Bosons with three-body repulsion on the simple cubic lattice at filling 1

Each site of the infinite simple cubic lattice holds any number of bosons, n = b†b. A site has 6 neighbours.
H = −Σ_⟨ij⟩ K_ij + Σ u_i, with K_ij = b_i†b_j + h.c. and u = (10/3)n(n − 1)(n − 2).
Bound e, the lowest energy per site at mean density ⟨n⟩ = 1.

Bounds and percentage ranges are rounded outwards (lower ends down, upper ends up), and the tail's coefficients down. Gaps and other percentages come from the printed numbers.

Anderson's bound writes H as a sum of overlapping cluster Hamiltonians h, each at least its lowest level. A chemical potential handles the density: replacing u by v = u + 3.1n shifts e by 3.1. Each h conserves N = Σ n, so small N can be diagonalized (levels at or near the minimum are rounded down, to certified floors). For the tail of large N, h is bounded by a sum of one-site floors, since ±K_ij ≤ n_i + n_j.
A bond has h = −K₁₂ + (1/6)(v₁ + v₂). On |1, 1⟩, |2, 0⟩ (symmetrized) it is [31/30, −2; −2, 31/30]. For N = 0…4 the lowest levels are 0, −0.483, −0.9667, −0.963, −0.185. For whole n the floor is (5/9)n³ − (5/3)n² + (113/180)n ≥ 3n − 427/60 on each end, so h ≥ 3N − 427/30, which is at least 0.7666 from N = 5 on. So e ≥ −3.1 + 3 × (−0.9667) ≥ −6.001.

For the star of bonds around a site, let h be 0.54u + 1.79n at the centre, plus the mean of 0.46u + 1.79n − 3K over its 6 neighbours. For N = 0…10 the lowest levels are 0, −0.39, −0.78, −1.106, −1.36, −1.543, −1.656, −1.698, −1.665, −1.549, −1.338, and none is below −1.013 from there to N = 16. For whole n the floor is 1.8n³ − 5.4n² + 2.39n ≥ 1.3n − 5.02 on the centre and (23/90)n³ − (23/30)n² + 0.30944n ≥ 1.3n − 3.0034 on each of 6 tips, so h ≥ 1.3N − 23.0404, which is at least −0.9404 from N = 17 on. The stars add up to H with u replaced by u + 3.58n, so e ≥ −3.58 − 1.698 ≥ −5.278.

Trial states bound e from above. The best Gutzwiller product of one-site states that was found has probabilities P(0), P(1), … ≈ 0.284, 0.452, 0.245, 0.019, <0.001, … with |⟨b⟩| = 0.95. From its unrounded amplitudes, on-site energy 0.3968 and hopping −5.4266 give e ≤ −5.029. Products of clusters of 2 sites, holding 1/6 of the bonds, give −5.038. Those of 4 sites, holding 1/3 of the bonds, give −5.048.

In the table, a cluster's bonds first have equal weights within a class, each with its share of its ends. Then each u, n and bond gets its own weight. The chemical potential is optimized for every entry. Sectors up to the listed N are certified one by one, on symmetric states, which hold the lowest level by Perron–Frobenius. Gaps from the reweighted bounds to −5.048 are relative to T = 5.43, the size of the hopping energy in the cluster product.
clusters | sites | N ≤ | states in the largest sector | e ≥ (equal) | e ≥ (reweighted) | gap | seconds
bonds | 2 | 24 | 13 | −6.001 | −6.001 | 18% | 0.08
4-rings | 4 | 10 | 47 | −5.493 | −5.493 | 8.2% | 0.06
two 4-rings on one bond | 6, 6 | 15 | 3936 | −5.366 | −5.349 | 5.5% | 3
stars | 7 | 17 | 797 | −5.279 | −5.278 | 4.2% | 0.6

For the stars, leaving the weights of n or of u unoptimized gives −5.278 or −5.279. With all weights free, also making equivalent sites agree on every P(n) up to n = 4 gives −5.277. At the reweighted optimum (−5.278) the 7-site cluster has N = 7, and P(n) ≈ 0.276, 0.464, 0.245, 0.015, <0.001, … on a site of degree 6, against 0.283, 0.454, 0.245, 0.018, <0.001, … in the cluster product. Thus −5.277 ≤ e ≤ −5.048, and the Gutzwiller bound is too high by 0.34% to 4.6% of T.

With the hopping scaled by s, using reweighted stars:
s | e ≥ | Gutzwiller e ≤ | its largest |⟨b⟩|
1/4 | −1.232 | −1.149 | 0.89
1/2 | −2.538 | −2.388 | 0.92
3/4 | −3.893 | −3.688 | 0.94
5/4 | −6.686 | −6.398 | 0.96
3/2 | −8.108 | −7.787 | 0.97
2 | −10.985 | −10.608 | 0.97
As e is concave in s, the true hopping energy at s = 1 is at least (−10.985 + 5.048)/1 = −5.937 and at most (−5.048 + 1.232)/0.75 = −5.088.